Weighted clusters for the spin-1/2 ring-exchange model on a 2/9-depleted simple cubic lattice, J = (1, 1, 1), K = 0.05

Spins 1/2 sit on an infinite simple cubic lattice with 2/9 of its sites removed. Its 3D cell has seven sites (A, B1 to B6), and B2(0,−1,0) is B2 shifted by (0,−1,0) cells. Each cell's 15 bonds form three symmetry classes:
class 1, J₁ = 1: A–B1, A–B2(0,−1,0), A–B3, A–B4(1,0,0), A–B5, A–B6(0,0,1) (making six-arm stars)
class 2, J₂ = 1: B1–B4, B1–B6(0,1,1), B2–B3, B2–B5(1,1,0), B3–B4(1,0,−1), B5–B6 (making hexagons)
class 3, J₃ = 1: B1–B2, B3–B6, B4–B5 (making dimers)
H = Σ J Sᵢ·Sⱼ + K Σ R counts each bond once, with K = 0.05 and ħ = 1. Each cell has a term R on the rings A–B1–B2–B3, A–B1–B4–B5, A–B2(0,−1,0)–B1(0,−1,0)–B6(0,0,1), A–B2(0,−1,0)–B5(1,0,0)–B4(1,0,0), A–B3–B6–B5 and A–B4(1,0,0)–B3(0,0,1)–B6(0,0,1). It is the cyclic permutation of the four spins plus its inverse. Bound the ground-state energy per site, e.

Bounds are rounded outwards (lower ones down, upper ones up). Unless stated otherwise, gaps and percentages come from the printed numbers.

Let c₁, c₂, c₃ be the means of ⟨S·S⟩ over each class and r that of ⟨R⟩ over the rings. Then e = (6/7)c₁ + (6/7)c₂ + (3/7)c₃ + (3/70)r. One bond has S·S = −3/4, 1/4 at total spin 0, 1, with levels −0.75, 0.25. R lies between −2 and 2. Term by term, e ≥ −(15/7) × 0.75 − (6/7) × 0.1 > −1.6929.

Any state bounds e from above. These repeat a unit along the given cell vectors, perhaps with commuting or disjoint gates on top, so that interval arithmetic can evaluate them on the infinite lattice.
optimized unit | repeated by | e ≤
14 unentangled spins | (1,0,−1) (0,1,1) (0,1,−1) | −0.5357
one 15-site and one 13-site cluster | (2,1,−1) (1,0,1) (0,1,1) | −0.6310
one 16-site and one 12-site cluster joined by five 4-site, two 3-site and one 2-site gate | (1,2,1) (1,0,1) (1,0,−1) | −0.6675

For Anderson's cluster bound, spread one cell's total couplings, 6 for c₁, 6 for c₂, 3 for c₃ and 0.3 for r, over the matching terms in a cluster, to make an operator W. Averaged over its symmetry copies, ⟨W⟩ = 7e in the ground state, so e ≥ λ/7 for its lowest eigenvalue λ. The weights can be tuned, and other terms added with weights that cancel over equivalent places, since neither changes that average. These are five of 46 clusters tried with tuned weights, each the best trade-off of bound and simplicity in its size range, except V, picked as a weaker contrast:
I, B1 with its four neighbours and one further site: B1, A, B2, B4, B6(0,1,1), B5
II, a class-1 bond with six of its eight neighbours: A, B1, B2, B3, B4, B5, B4(1,0,0), B6(0,1,1)
III, a square with seven of its ten neighbours: A, B1, B2, B3, B4, B5, B6, A(0,1,0), B6(0,1,1), B2(0,−1,0), B4(1,0,−1)
IV, a square with nine of its ten neighbours: A, B1, B2, B3, B4, B5, B6, A(0,1,0), B6(0,1,1), B4(1,0,0), B5(1,1,0), B2(0,−1,0), B4(1,0,−1)
V, A with its six neighbours and six further sites: A, B1, B3, B5, B2(0,−1,0), B4(1,0,0), B6(0,0,1), B2, B4, B6, B1(0,−1,0), B3(0,0,1), B5(1,0,0)

The table has certified lower bounds on e, with the number of free weights in brackets. The gap is from a row's best bound to the best trial state's energy, relative to 0.6782, that state's depth below the infinite-temperature energy 3/280.
cluster | sites | bonds by class | equal weights | tuned weights | added pair terms | added four-site terms | gap | seconds
I | 6 | 2+2+2 | −0.8500 | −0.8047 (3) | −0.8039 (5) | none free | 20% | 0.1
II | 8 | 4+3+2 | −0.8929 | −0.7930 (7) | −0.7924 (13) | −0.7924 (27) | 18% | 0.3
III | 11 | 6+5+3 | −0.8185 | −0.7650 (14) | −0.7500 (32) | not run | 12% | 2
IV | 13 | 7+6+3 | −0.8057 | −0.7488 (16) | −0.7370 (47) | not run | 10% | 12
V | 13 | 6+6+6 | −0.8335 | none free | none free | none free | 24% | 0.4
On IV, tuned weights close 41% of the gap from −0.8057 and added pair terms 8.5%. The 11 sites of III beat the 13 of V by 0.0835.

Number the sites of III from 1 to 11. Each row's terms share its weight evenly.
for | terms | equal weight | mean in a ground state of that W | tuned weight
c₁ | 1–2 | 1 | −0.237 | 2.16
c₁ | 1–4 | 1 | −0.220 | 2.14
c₁ | 1–6 | 1 | −0.246 | 0.79
c₁ | 1–10 | 1 | −0.593 | 0.53
c₁ | 3–8 | 1 | −0.420 | 0.29
c₁ | 8–9 | 1 | −0.505 | 0.09
c₂ | 2–5 | 1.2 | −0.440 | 1.34
c₂ | 2–9 | 1.2 | −0.372 | 1.31
c₂ | 3–4 | 1.2 | −0.334 | 1.83
c₂ | 4–11 | 1.2 | −0.503 | 1.28
c₂ | 6–7 | 1.2 | −0.522 | 0.24
c₃ | 2–3 | 1 | −0.313 | 1.64
c₃ | 4–7 | 1 | −0.290 | 1.15
c₃ | 5–6 | 1 | −0.363 | 0.21
r | 1–2–3–4 | 0.075 | −0.022 | 0.17
r | 1–2–5–6 | 0.075 | 0.078 | 0.05
r | 1–4–7–6 | 0.075 | 0.035 | 0.04
r | 8–3–2–9 | 0.075 | 0.740 | 0.04
Equal weights let c₁ be −0.593 on 1–10 but −0.220 on the equivalent 1–4. Tuning gives these two terms the weights 0.53 and 2.1, and both means become −0.356 in a mixture of the tuned W's lowest states. For total Sᶻ = 1/2, 3/2, 5/2, 7/2, 9/2, W's lowest levels are −5.3544, −5.2307, −4.9867, −4.3735, −1.5002, and no other sector goes below the least of them. With these rounded weights, interval Cholesky factorization proves W ≥ −5.3544, so e ≥ −0.7650.

That optimum still tells apart operators that the lattice makes equivalent. Added terms equalize the sets (a), (b) and (c) in turn, each the best of up to four tried, using seven of the 18 further free weights.
set | added terms | mean just before its turn | weight
(a) | S·S on 2–4 | 0.203 | −0.93
(a) | S·S on 2–6 | 0.227 | −1.56
(a) | S·S on 3–9 | 0.233 | 1.2
(a) | S·S on 4–6 | 0.231 | 0.85
(a) | S·S on 7–11 | 0.246 | 0.44
(b) | S·S on 2–7 | −0.225 | 0.45
(b) | S·S on 3–6 | −0.278 | −0.39
(b) | S·S on 4–5 | −0.235 | −0.06
(c) | S·S on 2–11 | −0.226 | 0.46
(c) | S·S on 6–9 | −0.283 | −0.46
The 18 earlier weights are now 2.96, 1.39, 0.76, 0.56, 0.18, 0.15, 2.25, 2.45, 0.59, 0.62, 0.09, 2.31, 0.69, 0, 0.09, 0.1, 0.05, 0.06. With this rounding, W ≥ −5.2775, so e ≥ −0.7540, a gain of 0.011. With unrounded weights, the three steps bring 81%, 3% and 15% of the gain (99% in all, owing to rounding). The table's −0.7500 comes from a separate certificate, with all 32 free weights tuned to seven decimals.

The best lower bound is the table's entry for IV with added pair terms, whose certificate isn't printed. So −0.7370 ≤ e ≤ −0.6675, which is 0.1318 to 0.2013 below the unentangled state's −0.5357. Diagonalizing 14 sites with periods (1,0,−1) (0,1,1) (0,1,−1) gives an uncertified −0.7459, which the lower bound rules out for the infinite lattice.
uncertified mean | optimum of cluster IV | best trial state | difference × coefficient in e
c₁ | −0.3267 | −0.2915 | 0.0302
c₂ | −0.3688 | −0.3217 | 0.0404
c₃ | −0.3468 | −0.3444 | 0.0010
r | 0.1813 | 0.1321 | −0.0021
The last column adds up to 0.0695, which is cluster IV's gap.

Retuning cluster IV, without added terms, at other values of K gives these bounds, beside its uncertified means:
K | e ≥ | c₁ | c₂ | c₃ | r
−0.55 | −1.0860 | −0.29 | −0.32 | −0.35 | 0.88
−0.35 | −0.9451 | −0.31 | −0.34 | −0.38 | 0.77
−0.15 | −0.8251 | −0.33 | −0.35 | −0.38 | 0.61
0.25 | −0.7807 | −0.28 | −0.36 | −0.25 | −0.61
0.45 | −0.9392 | −0.21 | −0.27 | −0.21 | −1.15
0.85 | −1.3913 | −0.16 | −0.18 | −0.19 | −1.39
Used as a trial state at another K, the original ground state has energy e + ((6/7)r)(K − 0.05), which can't be below that row's bound. Since e ≤ −0.6675, K = 0.25 gives r ≥ (−0.7807 + 0.6675)/(6/35) ≥ −0.661 and K = −0.35 gives r ≤ (−0.9451 + 0.6675)/(−12/35) ≤ 0.810.